⁶⁹Ga in the p3/2–f5/2–p1/2 shell model with a quadrupole force, spin 5/2

⁶⁹Ga is modelled as three protons and ten neutrons outside an inert ⁵⁶Ni core, in the finite basis of the orbits 1p3/2, 0f5/2 and 1p1/2 at ε = 0, 0.8 and 1.1 MeV. They interact only through the force −0.1 MeV·(r₁r₂/b²)² P₂(cos θ₁₂) between distinct nucleons, for oscillator orbitals of length b. Bound E, the lowest of the 400 levels with spin I = 5/2.

Bounds are rounded outwards (lower ones down, upper ones up). Gaps come from the printed numbers, and each set of other percentages is rounded to sum to 100%, counting any unlisted rest.

Diagonal elements of the interaction V, in MeV:
p3/2–p3/2, J = 0…3: −0.41, −0.08, 0.24, −0.08
p3/2–f5/2, J = 1…4: −0.35, 0.10, 0.20, −0.15 (T = 0) and −0.30, −0.01, 0.31, −0.08 (T = 1)
p3/2–p1/2, J = 1, 2: −0.41, −0.08 (T = 0) and 0.41, 0.08 (T = 1)
f5/2–f5/2, J = 0…5: −0.46, −0.30, −0.05, 0.19, 0.23, −0.17
f5/2–p1/2, J = 2, 3: 0.06, −0.28 (T = 0) and −0.06, 0.28 (T = 1)
p1/2–p1/2, J = 0, 1: 0, 0
Between J = 0 pairs in p3/2, f5/2, p1/2, V ≈ [−0.41, −0.10, −0.57; −0.10, −0.46, −0.48; −0.57, −0.48, 0].

Average over all determinants of protons (p3/2)³, neutrons (p3/2)⁴ (f5/2)⁶. Pair counts times means of the unrounded V, isospin 0 then 1, are 7.5·(−0.0810) + 13.5·0.1350 for p3/2–p3/2, 9·(−0.0200) + 33·0.0200 for p3/2–f5/2 and 15·0.0926 for f5/2–f5/2. With Σε = 4.8, this centroid, taken without regard to spin, is 7.88.

H is the sum over 78 pairs of V + (ε₁ + ε₂)/12, whose lowest eigenvalues, with their (J, T), are at least −0.963 (0, 1), −0.938 (1, 0), −0.768 (1, 0) and −0.663 (2, 0). So E ≥ 78·(−0.963) ≥ −75.12. By Sasaki's bound one pair state holds at most (13 − 1)/2 = 6 pairs, so filling the multiplets gives E ≥ 18·(−0.963) + 18·(−0.938) + 18·(−0.768) + 24·(−0.663) ≥ −63.96.

Minimizing ⟨H⟩ over two-body density matrices that obey necessary conditions gives a lower bound. Coupled to good angular momentum, the matrix has 63 entries, with ⟨I²⟩ = 35/4 (which fixes the spin only on average) and ⟨T²⟩ ≥ 63/4. D, Q and G require ⟨O†O⟩ ≥ 0 for O = aa, a†a† and a†a, and T1 and T2 require ⟨O†O + OO†⟩ ≥ 0 for a†a†a† and a†a†a, in blocks labelled by the rank and isospin of O. Where a row's optimum clearly violates a block not yet imposed, one is named. The last row gives up isospin averaging, to fix exactly Z = 3 valence protons.
conditions | blocks, largest size | E ≥ | gap | violated eigenvalue | time
D | 10, 5 | −49.25 | 2972% | G(1, 0): −10 | 30 ms
DQ | 20, 5 | −29.15 | 1891% | G(1, 0): −4.6 | 50 ms
DG | 22, 8 | −3.12 | 491% | Q(3, 0): −0.14 | 70 ms
DQG | 32, 8 | −0.37 | 344% | T2(3/2, 1/2): −0.29 | 80 ms
+T1 | 45, 22 | 3.62 | 129% | T2(1/2, 1/2): −0.070 | 0.2 s
+T2 | 60, 66 | 4.15 | 101% | – | 0.6 s
+sharp Z | 64, 130 | 5.82 | 11% | – | 12 s
From above, diagonalization (1,395 states, 0.2 s) gives 6.02. So 5.82 ≤ E ≤ 6.02 MeV, with the lower bound from the +sharp Z row, whose own certificate isn't printed. Gaps to that upper bound are shares of 1.86 MeV, the trial state's gain below the centroid.

In the trial state, the DQG certificate's squares make up its gap of 6.39 MeV (G 60%, Q 38%, D 2%). Of its 12 G blocks, these matter most. Listed, from unrounded values, are the lowest eigenvalue at the DQ optimum, the MeV lost if the block is dropped, its squares' value in the trial state, and the main transitions in its leading square (where that is well determined).
block | eigenvalue | loss | value | transitions
(1, 0) | −4.65 | 4.0 | 0.54 | 62% f5/2→p3/2, 24% p3/2→p3/2, 9% f5/2→f5/2
(2, 0) | −3.59 | 2.4 | 0.93 | 36% f5/2→p3/2, 23% f5/2→f5/2, 14% f5/2→p1/2
(3, 0) | −2.75 | 2.2 | 0.33 | 50% p1/2→f5/2, 30% f5/2→f5/2, 9% p3/2→f5/2
(0, 0) | 2.55 | 0.71 | 0.09 | –
(1, 1) | −1.33 | 0.43 | 1.78 | 32% p1/2→p1/2, 23% f5/2→p3/2, 22% f5/2→f5/2
(5, 0) | −1.00 | 0.055 | 0.12 | 100% f5/2→f5/2

The orbits' occupations (uncertified), and the number of pairs in the fullest J = 0 isotriplet:
optimum | p3/2 | f5/2 | p1/2 | pairs
DQ | 4.28 | 6.86 | 1.86 | 31.99
DQG | 4.71 | 6.51 | 1.77 | 2.51
+T1 | 5.15 | 6.81 | 1.04 | 2.09
+T2 | 5.37 | 6.70 | 0.93 | 2.01
diagonalization | 5.57 | 6.68 | 0.76 | 2.02

With ⟨H⟩ ≤ 6.02 added, the last rung proves that the lowest state has, on average, 4.93 to 6.02 nucleons in p3/2, 6.04 to 7.30 in f5/2 and 0.39 to 1.29 in p1/2. So p3/2 holds at least 0.98 fewer than the 7 of simple filling.